# A lower bound that keeps the on-site repulsion, by freezing one spin at a time: 4 electrons in 4 orbitals of dimethylzinc with its C1–Zn–C3 angle at 75°

Dimethylzinc (C₂H₆Zn, SMILES C[Zn]C, with its heavy atoms numbered from the left), with its C1–Zn–C3 angle set to 75°. Bond lengths in Å: C1–Zn, Zn–C3 2.04. We keep 4 electrons in 4 atom-centred combinations of RHF/def2-SVP orbitals, and freeze the other 44. They are 1 = sp(C1→Zn), 2 = sp(Zn→C1), 3 = sp(Zn→C3), 4 = sp(C3→Zn). Only the Coulomb integrals (pp|qq) are kept, and the mean field of the others is included in h.

H = Σ h_pq E_pq + ½ Σ (pq|rs) (E_pq E_rs − δ_qr E_ps), where E_pq = a†_p↑ a_q↑ + a†_p↓ a_q↓. It is defined by these rounded integrals, in units of 10 millihartree, with h_pq = h_qp and (pq|rs) = (qp|rs) = (rs|pq). Any others are zero.
h11 = −132, h22 = −97, h33 = −97, h44 = −132, h12 = −22, h13 = −8, h14 = −1, h23 = −6, h24 = −8, h34 = −21
(11|11) = 72, (11|22) = 35, (11|33) = 23, (11|44) = 24, (22|22) = 42, (22|33) = 29, (22|44) = 23, (33|33) = 42, (33|44) = 35, (44|44) = 72

Proved bounds are rounded outwards, gaps and percentages come from the printed bounds, and a number after “at most” is rounded up. Means, estimates and other approximate numbers below are rounded one at a time, so a list of them can miss its exact total in the last digit, and one that shows as zero may just be small.

The aim is to bound the lowest energy E of 4 electrons from below, by an argument whose matrices have only one row for each orbital. Write n1 = E_11, T12 = E_12 + E_21 and so on, and |A|² = A†A.

## A trial state

For an upper bound use a Gutzwiller state ψ. Start from the determinant with these molecular orbitals, given as unnormalized combinations of orbitals 1 to 4:
two electrons in each of (10, 5, 1, 0) and (0, 1, 5, 10)
Expand it in occupations of the original orbitals, and multiply each term by g_p for every doubly occupied p, with g = (0.6, 1, 1, 0.6).
Summing exactly over its 36 determinants gives, for the occupations and the main hops,
⟨n1⟩ ≈ 1.33, ⟨n2⟩ ≈ 0.67, ⟨n3⟩ ≈ 0.67, ⟨n4⟩ ≈ 1.33, ⟨T12⟩ ≈ 1.80, ⟨T13⟩ ≈ 0.12, ⟨T23⟩ ≈ 0.36, ⟨T24⟩ ≈ 0.12, ⟨T34⟩ ≈ 1.80
The one-electron part of H has the mean −562.1908 and the repulsion 196.9103, both rounded up, so E ≤ −365.28.

## Dropping the fluctuations

Measure the charges from round values near their means, δn = n − (1.3, 0.7, 0.7, 1.3), and let W = ½ Σ (pp|qq) δn_p δn_q, summed over all p and q. Then
H − W = −302.59 − 2.6 n1 + 7.1 n2 + 7.1 n3 − 2.6 n4 − 22 T12 − 8 T13 − T14 − 6 T23 − 8 T24 − 21 T34
Call the matrix of this one-electron operator F. Its eigenvalues, rounded down and checked exactly, are −30.86, −9.62, 21.08 and 28.37. The Coulomb matrix (pp|qq) is positive definite, so dropping W and filling the lowest levels gives Onsager's bound, E ≥ −302.59 − 2·30.86 − 2·9.62 = −383.55.

That is about 18.27 below the upper bound, and ⟨W⟩ in ψ accounts for 15.94 of it, because hopping keeps the charges fluctuating:
⟨δn1²⟩ ≈ 0.35, ⟨δn2²⟩ ≈ 0.36, ⟨δn3²⟩ ≈ 0.36, ⟨δn4²⟩ ≈ 0.35

## How much on-site repulsion can be kept

The next argument can handle on-site terms ½ u_p δn_p², so take as much of them out of W as leaves the rest a sum of squares. Then Σ u_p c_p² can't exceed Σ (pp|qq) c_p c_q for any charges c that add up to zero. The tightest limits from moving one charge between two orbitals, along with the tightest for each orbital, are
u1 + u2 ≤ 44, u2 + u3 ≤ 26, u3 + u4 ≤ 44
W is smallest on a pattern of charges near c = (−1, 3, −3, 1), which gives the limit u1 + 9 u2 + 9 u3 + u4 ≤ 186.
Each unit of u_p gains about ½ ⟨δn_p²⟩, and the estimates here use unrounded values. Equal values can go up to about 9.3, for an estimated gain of 6.6. By this estimate, it is better to spend where the fluctuation is largest for its coefficient in these limits. Within the limits from every possible c, we maximize a weighted sum of the √(u_p + ū), where ū is the limit for equal values. We try weighting by the fluctuations, and then by how fast each u_p raises the next argument's bound, and keep the u with the higher bound. Tuning numerically gives
u = (31, 4, 4, 31), with an estimated gain of 12.4.
With these values, the rest of W is smallest on a pattern of charges near c = (−2, 3, −3, 2), which gives the limit 4 u1 + 9 u2 + 9 u3 + 4 u4 ≤ 330.
The δn add up to zero, so eliminate δn4 from W′ = W − ½ Σ u_p δn_p² and complete the square in each of the others in turn. The weights are about 17, 4.1 and 0.51, all positive, so W′ ≥ 0, and dropping it leaves a Hubbard model.

## Freezing one spin at a time

Let z_p = n_p − 1 and s_pσ = 2 a†_pσ a_pσ − 1, which is ±1. Then ½ u_p z_p² = Δ_p (1 + s_p↑ s_p↓), with Δ = u/4. Following Langer and Mattis, give half of this interaction to each spin. The up electrons then move in a potential ±Δ_p that the down electrons set:
K↑ = Σ M_pq (a†_p↑ a_q↑ − ½ δ_pq), with M_pq = f_pq + δ_pq Δ_p s_p↓,
and likewise for K↓. Off the diagonal, f = F. On it, f_pp = F_pp − u_p z̄_p − μ − v_p, where z̄ = z − δn is roughly the mean of z, and μ is a chemical potential, which is tuned, and usually puts zero between the filled and empty eigenvalues of f, or near a half-filled one. The terms v_p z_p are held back to cancel ones that the squares will produce, so v is adjusted to match those, both before and after the squares are rounded. Take
Δ = (7.75, 1, 1, 7.75)
z̄ = (0.3, −0.3, −0.3, 0.3)
μ = 7
v = (−3.2, 0.3, 0.4, −3)
Then f has the diagonal (−15.7, 1, 0.9, −15.9). The constant gains tr F + Σ Δ + ½ Σ u z̄² + μ Σ z, and becomes −302.59 + 9 + 17.5 + 3.15 = −272.94. So
H ≥ K↑ + K↓ − 272.94 − 3.2 z1 + 0.3 z2 + 0.4 z3 − 3 z4

For two vectors χ and φ, let C = Σ χ_p a_p↑ and B = Σ (Mφ)_p a_p↑. The s_p↓ commute with every a_q↑, so B†B + BB† is just |Mφ|², and the terms with six fermion operators cancel between these two squares:
|wC + B|² + |wC† − B†|² = w² |χ|² + |Mφ|² + w ([C†, B] + [B†, C])
If the χ and φ run over dual bases, the commutators add up to 4K↑. Since s² = 1, |Mφ|² = φ·Qφ + 2 Σ Δ_p φ_p (fφ)_p s_p↓, where Q = f² + Δ². So, dividing by 4w and adding the two spins,
K↑ + K↓ ≥ −Σ (w |χ|² + φ·Qφ/w)/2 − Σ r_p z_p, with r_p = Δ_p Σ φ_p (fφ)_p/w,
where the unlabelled sums run over the basis, and each member has its own w > 0. Call the first sum the cost. The lower triangle of Q, rounded, is
1: 856
2: 379, 586
3: 271, 333, 543
4: 376, 267, 371, 819

## Choosing the basis

The simplest choice makes χ = φ each orbital in turn, with w = √Q_pp. The cost is then about 29.2 + 24.2 + 23.3 + 28.6 = 105.3, which would give about −378.2 if the terms in z still cancelled. That wastes the off-diagonal part of Q. Replacing the basis vector φ⁽ᵏ⁾ by φ⁽ᵏ⁾ − x φ⁽ʲ⁾, and χ⁽ʲ⁾ by χ⁽ʲ⁾ + x χ⁽ᵏ⁾, keeps the bases dual. To second order it is best at x = Q_jk/(w_j (w_j + w_k)), where it gains Q_jk²/(2 w_j w_k (w_j + w_k)). These are the pairs with a Q_jk that is not rounded to zero, or the twelve largest if there are more, worked out from the unrounded Q.

| j, k | x | estimated gain |
| --- | --- | --- |
| 1, 2 | 0.24 | 1.90 |
| 1, 3 | 0.18 | 1.03 |
| 1, 4 | 0.22 | 1.46 |
| 2, 3 | 0.29 | 2.06 |
| 2, 4 | 0.21 | 0.98 |
| 3, 4 | 0.31 | 1.99 |

No basis can bring the cost below the trace of √Q, which is about 97.4. That is reached when Σ w χχᵀ = √Q, so take the χ from completing squares in √Q, which to first order gives the x above. We choose the basis before the last adjustment of v, and so with a Q slightly different from the one shown. The dual vectors φ form a triangular matrix. Round it to one decimal, move entries below its diagonal by 0.1 where that lowers the cost, and drop those that gain almost nothing. The χ are then the exact duals of the φ, and are shown rounded. Each w is near √(φ·Qφ/|χ|²), and each cost (w |χ|² + φ·Qφ/w)/2 is rounded up.

| φ | χ | φ·Qφ | w | cost |
| --- | --- | --- | --- | --- |
| (1, 0, 0, 0) | (1, 0.2, 0.16, 0.248) | 855.6 | 28 | 31.06 |
| (−0.2, 1, 0, 0) | (0, 1, 0.3, 0.09) | 468.5 | 21 | 22.69 |
| (−0.1, −0.3, 1, 0) | (0, 0, 1, 0.3) | 373 | 18 | 20.18 |
| (−0.2, 0, −0.3, 1) | (0, 0, 0, 1) | 562 | 24 | 23.71 |

They give r ≈ (−3.25, 0.33, 0.44, −3.04). Since |z_p| ≤ 1, what is left of Σ (v_p − r_p) z_p is at least −0.16. Hence
E ≥ −272.94 − 31.06 − 22.69 − 20.18 − 23.71 − 0.16 = −370.74
which closes 70% of the gap between Onsager's bound and the upper bound.

## Where the slack is

The lower bound is at most 5.46 below the upper bound. Evaluating each nonnegative part in ψ shows where that slack lies.

| part | slack |
| --- | --- |
| W′, the repulsion that was dropped | 3.52 |
| the squares of the first row | 0.47 |
| the squares of the second row | 0.35 |
| the squares of the third row | 0.43 |
| the squares of the fourth row | 0.45 |
| rounding, and the leftover terms in z | 0.24 |

## Result

So −370.74 ≤ E ≤ −365.28 is proved for this Hamiltonian. The window is 5.46 wide (about 55 millihartree). Diagonalizing in floating point gives E ≈ −365.40, which isn't part of the proof.

# The same method for 4 electrons in 4 orbitals of dimethylzinc with its C1–Zn–C3 angle at 115°

Dimethylzinc (C₂H₆Zn, SMILES C[Zn]C, with its heavy atoms numbered from the left), with its C1–Zn–C3 angle set to 115°. Bond lengths in Å: C1–Zn, Zn–C3 2.04. We keep 4 electrons in 4 atom-centred combinations of RHF/def2-SVP orbitals, and freeze the other 44. They are 1 = sp(C1→Zn), 2 = sp(Zn→C1), 3 = sp(Zn→C3), 4 = sp(C3→Zn). Only the Coulomb integrals (pp|qq) are kept, and the mean field of the others is included in h.

H = Σ h_pq E_pq + ½ Σ (pq|rs) (E_pq E_rs − δ_qr E_ps), where E_pq = a†_p↑ a_q↑ + a†_p↓ a_q↓. It is defined by these rounded integrals, in units of 10 millihartree, with h_pq = h_qp and (pq|rs) = (qp|rs) = (rs|pq). Any others are zero.
h11 = −126, h22 = −94, h33 = −94, h44 = −126, h12 = −23, h13 = −2, h23 = −11, h24 = −2, h34 = −23
(11|11) = 72, (11|22) = 36, (11|33) = 22, (11|44) = 18, (22|22) = 40, (22|33) = 28, (22|44) = 22, (33|33) = 40, (33|44) = 36, (44|44) = 72

The aim is to bound the lowest energy E of 4 electrons from below, by an argument whose matrices have only one row for each orbital.

## A trial state

For an upper bound use a Gutzwiller state ψ. Start from the determinant with these molecular orbitals, given as unnormalized combinations of orbitals 1 to 4:
two electrons in each of (25, 13, 2, −1) and (−1, 2, 13, 25)
Expand it in occupations of the original orbitals, and multiply each term by g_p for every doubly occupied p, with g = (0.65, 1, 1, 0.65).
Summing exactly over its 36 determinants gives, for the occupations and the main hops,
⟨n1⟩ ≈ 1.34, ⟨n2⟩ ≈ 0.66, ⟨n3⟩ ≈ 0.66, ⟨n4⟩ ≈ 1.34, ⟨T12⟩ ≈ 1.81, ⟨T23⟩ ≈ 0.34, ⟨T34⟩ ≈ 1.81
The one-electron part of H has the mean −549.146 and the repulsion 185.782, both rounded up, so E ≤ −363.36.

## Dropping the fluctuations

Measure the charges from round values near their means, δn = n − (1.3, 0.7, 0.7, 1.3), and let W = ½ Σ (pp|qq) δn_p δn_q, summed over all p and q. Then
H − W = −290.98 − 4.4 n1 + 9 n2 + 9 n3 − 4.4 n4 − 23 T12 − 2 T13 − 11 T23 − 2 T24 − 23 T34
Its eigenvalues, rounded down and checked exactly, are −28.23, −16.49, 21.82 and 32.08. The Coulomb matrix (pp|qq) is positive definite, so dropping W and filling the lowest levels gives Onsager's bound, E ≥ −290.98 − 2·28.23 − 2·16.49 = −380.42.

That is about 17.06 below the upper bound, and ⟨W⟩ in ψ accounts for 15.07 of it, because hopping keeps the charges fluctuating:
⟨δn1²⟩ ≈ 0.37, ⟨δn2²⟩ ≈ 0.37, ⟨δn3²⟩ ≈ 0.37, ⟨δn4²⟩ ≈ 0.37

## How much on-site repulsion can be kept

The next argument can handle on-site terms ½ u_p δn_p², so take as much of them out of W as leaves the rest a sum of squares. Then Σ u_p c_p² can't exceed Σ (pp|qq) c_p c_q for any charges c that add up to zero. The tightest limits from moving one charge between two orbitals, along with the tightest for each orbital, are
u1 + u2 ≤ 40, u2 + u3 ≤ 24, u3 + u4 ≤ 40
W is smallest on a pattern of charges near c = (−1, 3, −3, 1), which gives the limit u1 + 9 u2 + 9 u3 + u4 ≤ 156.
Equal values can go up to about 7.8, for an estimated gain of 5.7. Tuning numerically gives
u = (33, 2, 2, 33), with an estimated gain of 12.8.
With these values, the rest of W is smallest on a pattern of charges near c = (−2, 3, −3, 2), which gives the limit 4 u1 + 9 u2 + 9 u3 + 4 u4 ≤ 312.
The δn add up to zero, so eliminate δn4 from W′ = W − ½ Σ u_p δn_p² and complete the square in each of the others in turn. The weights are about 21, 1.9 and 0.61, all positive, so W′ ≥ 0, and dropping it leaves a Hubbard model.

## Freezing one spin at a time

Take
Δ = (8.25, 0.5, 0.5, 8.25)
z̄ = (0.3, −0.3, −0.3, 0.3)
μ = 4
v = (−3, 0.2, 0.2, −3.2)
Then f has the diagonal (−15.3, 5.4, 5.4, −15.1). The constant gains tr F + Σ Δ + ½ Σ u z̄² + μ Σ z, and becomes −290.98 + 9.2 + 17.5 + 3.15 = −261.13. So
H ≥ K↑ + K↓ − 261.13 − 3 z1 + 0.2 z2 + 0.2 z3 − 3.2 z4

The lower triangle of Q, rounded, is
1: 835
2: 250, 683
3: 273, −27, 683
4: 92, 272, 245, 829

## Choosing the basis

The simplest choice makes χ = φ each orbital in turn, with w = √Q_pp. The cost is then about 28.9 + 26.1 + 26.1 + 28.8 = 109.9, which would give about −371.0 if the terms in z still cancelled. That wastes the off-diagonal part of Q. These are the pairs with a Q_jk that is not rounded to zero, or the twelve largest if there are more, worked out from the unrounded Q.

| j, k | x | estimated gain |
| --- | --- | --- |
| 1, 2 | 0.16 | 0.75 |
| 1, 3 | 0.17 | 0.89 |
| 1, 4 | 0.06 | 0.09 |
| 2, 3 | −0.02 | 0.01 |
| 2, 4 | 0.19 | 0.90 |
| 3, 4 | 0.17 | 0.73 |

No basis can bring the cost below the trace of √Q, which is about 106.2. That is reached when Σ w χχᵀ = √Q, so take the χ from completing squares in √Q, which to first order gives the x above.

| φ | χ | φ·Qφ | w | cost |
| --- | --- | --- | --- | --- |
| (1, 0, 0, 0) | (1, 0.2, 0.18, 0.076) | 835 | 28 | 30.01 |
| (−0.2, 1, 0, 0) | (0, 1, −0.1, 0.18) | 617 | 24 | 25.37 |
| (−0.2, 0.1, 1, 0) | (0, 0, 1, 0.2) | 599.2 | 24 | 24.97 |
| (0, −0.2, −0.2, 1) | (0, 0, 0, 1) | 674.6 | 26 | 25.98 |

They give r ≈ (−3.052, 0.200, 0.182, −3.205). Since |z_p| ≤ 1, what is left of Σ (v_p − r_p) z_p is at least −0.08. Hence
E ≥ −261.13 − 30.01 − 25.37 − 24.97 − 25.98 − 0.08 = −367.54
which closes 75% of the gap between Onsager's bound and the upper bound.

## Where the slack is

The lower bound is at most 4.18 below the upper bound.

| part | slack |
| --- | --- |
| W′, the repulsion that was dropped | 2.25 |
| the squares of the first row | 0.52 |
| the squares of the second row | 0.40 |
| the squares of the third row | 0.46 |
| the squares of the fourth row | 0.43 |
| rounding, and the leftover terms in z | 0.12 |

## Result

So −367.54 ≤ E ≤ −363.36 is proved for this Hamiltonian. The window is 4.18 wide (about 42 millihartree). Diagonalizing in floating point gives E ≈ −363.40, which isn't part of the proof.

# The same method for 4 electrons in 4 orbitals of dimethylzinc with its C1–Zn–C3 angle at 155°

Dimethylzinc (C₂H₆Zn, SMILES C[Zn]C, with its heavy atoms numbered from the left), with its C1–Zn–C3 angle set to 155°. Bond lengths in Å: C1–Zn, Zn–C3 2.04. We keep 4 electrons in 4 atom-centred combinations of RHF/def2-SVP orbitals, and freeze the other 44. They are 1 = sp(C1→Zn), 2 = sp(Zn→C1), 3 = sp(Zn→C3), 4 = sp(C3→Zn). Only the Coulomb integrals (pp|qq) are kept, and the mean field of the others is included in h.

H = Σ h_pq E_pq + ½ Σ (pq|rs) (E_pq E_rs − δ_qr E_ps), where E_pq = a†_p↑ a_q↑ + a†_p↓ a_q↓. It is defined by these rounded integrals, in units of 10 millihartree, with h_pq = h_qp and (pq|rs) = (qp|rs) = (rs|pq). Any others are zero.
h11 = −123, h22 = −92, h33 = −92, h44 = −123, h12 = −24, h13 = 3, h14 = −3, h23 = −17, h24 = 3, h34 = −24
(11|11) = 72, (11|22) = 36, (11|33) = 20, (11|44) = 16, (22|22) = 39, (22|33) = 27, (22|44) = 20, (33|33) = 39, (33|44) = 36, (44|44) = 72

The aim is to bound the lowest energy E of 4 electrons from below, by an argument whose matrices have only one row for each orbital.

## A trial state

For an upper bound use a Gutzwiller state ψ. Start from the determinant with these molecular orbitals, given as unnormalized combinations of orbitals 1 to 4:
two electrons in each of (25, 14, 2, −1) and (−1, 2, 14, 25)
Expand it in occupations of the original orbitals, and multiply each term by g_p for every doubly occupied p, with g = (0.65, 1, 1, 0.65).
Summing exactly over its 36 determinants gives, for the occupations and the main hops,
⟨n1⟩ ≈ 1.28, ⟨n2⟩ ≈ 0.72, ⟨n3⟩ ≈ 0.72, ⟨n4⟩ ≈ 1.28, ⟨T12⟩ ≈ 1.85, ⟨T23⟩ ≈ 0.33, ⟨T34⟩ ≈ 1.85
The one-electron part of H has the mean −540.37 and the repulsion 176.47, both rounded up, so E ≤ −363.90.

## Dropping the fluctuations

Measure the charges from round values near their means, δn = n − (1.3, 0.7, 0.7, 1.3), and let W = ½ Σ (pp|qq) δn_p δn_q, summed over all p and q. Then
H − W = −282.98 − 5.4 n1 + 7.5 n2 + 7.5 n3 − 5.4 n4 − 24 T12 + 3 T13 − 3 T14 − 17 T23 + 3 T24 − 24 T34
Its eigenvalues, rounded down and checked exactly, are −29.96, −19.12, 12.05 and 41.21. The Coulomb matrix (pp|qq) is positive definite, so dropping W and filling the lowest levels gives Onsager's bound, E ≥ −282.98 − 2·29.96 − 2·19.12 = −381.14.

That is about 17.24 below the upper bound, and ⟨W⟩ in ψ accounts for 15.03 of it, because hopping keeps the charges fluctuating:
⟨δn1²⟩ ≈ 0.37, ⟨δn2²⟩ ≈ 0.38, ⟨δn3²⟩ ≈ 0.38, ⟨δn4²⟩ ≈ 0.37

## How much on-site repulsion can be kept

The next argument can handle on-site terms ½ u_p δn_p², so take as much of them out of W as leaves the rest a sum of squares. Then Σ u_p c_p² can't exceed Σ (pp|qq) c_p c_q for any charges c that add up to zero. The tightest limits from moving one charge between two orbitals, along with the tightest for each orbital, are
u1 + u2 ≤ 39, u2 + u3 ≤ 24, u3 + u4 ≤ 39
W is smallest on a pattern of charges near c = (−1, 3, −3, 1), which gives the limit u1 + 9 u2 + 9 u3 + u4 ≤ 136.
Equal values can go up to about 6.8, for an estimated gain of 5.1. Tuning numerically gives
u = (32, 1, 1, 32), with an estimated gain of 12.4.
With these values, the rest of W is smallest on a pattern of charges near c = (−2, 3, −3, 2), which gives the limit 4 u1 + 9 u2 + 9 u3 + 4 u4 ≤ 280.
The δn add up to zero, so eliminate δn4 from W′ = W − ½ Σ u_p δn_p² and complete the square in each of the others in turn. The weights are about 24, 2.3 and 0.32, all positive, so W′ ≥ 0, and dropping it leaves a Hubbard model.

## Freezing one spin at a time

Take
Δ = (8, 0.25, 0.25, 8)
z̄ = (0.3, −0.3, −0.3, 0.3)
μ = −3
v = (−2.6, 0.1, 0.1, −2.8)
Then f has the diagonal (−9.4, 10.7, 10.7, −9.2). The constant gains tr F + Σ Δ + ½ Σ u z̄² + μ Σ z, and becomes −282.98 + 4.2 + 16.5 + 2.97 = −259.31. So
H ≥ K↑ + K↓ − 259.31 − 2.6 z1 + 0.1 z2 + 0.1 z3 − 2.8 z4

The lower triangle of Q, rounded, is
1: 746
2: −91, 989
3: 484, −508, 989
4: −88, 485, −96, 743

## Choosing the basis

The simplest choice makes χ = φ each orbital in turn, with w = √Q_pp. The cost is then about 27.3 + 31.4 + 31.4 + 27.3 = 117.4, which would give about −376.7 if the terms in z still cancelled. That wastes the off-diagonal part of Q. These are the pairs with a Q_jk that is not rounded to zero, or the twelve largest if there are more, worked out from the unrounded Q.

| j, k | x | estimated gain |
| --- | --- | --- |
| 1, 2 | −0.06 | 0.08 |
| 1, 3 | 0.30 | 2.32 |
| 1, 4 | −0.06 | 0.10 |
| 2, 3 | −0.26 | 2.07 |
| 2, 4 | 0.26 | 2.33 |
| 3, 4 | −0.05 | 0.09 |

No basis can bring the cost below the trace of √Q, which is about 109.2. That is reached when Σ w χχᵀ = √Q, so take the χ from completing squares in √Q, which to first order gives the x above.

| φ | χ | φ·Qφ | w | cost |
| --- | --- | --- | --- | --- |
| (1, 0, 0, 0) | (1, 0, 0.3, −0.07) | 746.4 | 26 | 28.59 |
| (0, 1, 0, 0) | (0, 1, −0.3, 0.27) | 988.6 | 29 | 33.91 |
| (−0.3, 0.3, 1, 0) | (0, 0, 1, 0.1) | 566 | 24 | 23.92 |
| (0.1, −0.3, −0.1, 1) | (0, 0, 0, 1) | 525 | 23 | 22.92 |

They give r ≈ (−2.65, 0.07, 0.07, −2.78). Since |z_p| ≤ 1, what is left of Σ (v_p − r_p) z_p is at least −0.13. Hence
E ≥ −259.31 − 28.59 − 33.91 − 23.92 − 22.92 − 0.13 = −368.78
which closes 72% of the gap between Onsager's bound and the upper bound.

## Where the slack is

The lower bound is at most 4.88 below the upper bound.

| part | slack |
| --- | --- |
| W′, the repulsion that was dropped | 2.67 |
| the squares of the first row | 0.30 |
| the squares of the second row | 0.68 |
| the squares of the third row | 0.66 |
| the squares of the fourth row | 0.41 |
| rounding, and the leftover terms in z | 0.14 |
| rounding of the total and of the rows above | 0.02 |

## Result

So −368.78 ≤ E ≤ −363.90 is proved for this Hamiltonian. The window is 4.88 wide (about 49 millihartree). Diagonalizing in floating point gives E ≈ −364.03, which isn't part of the proof.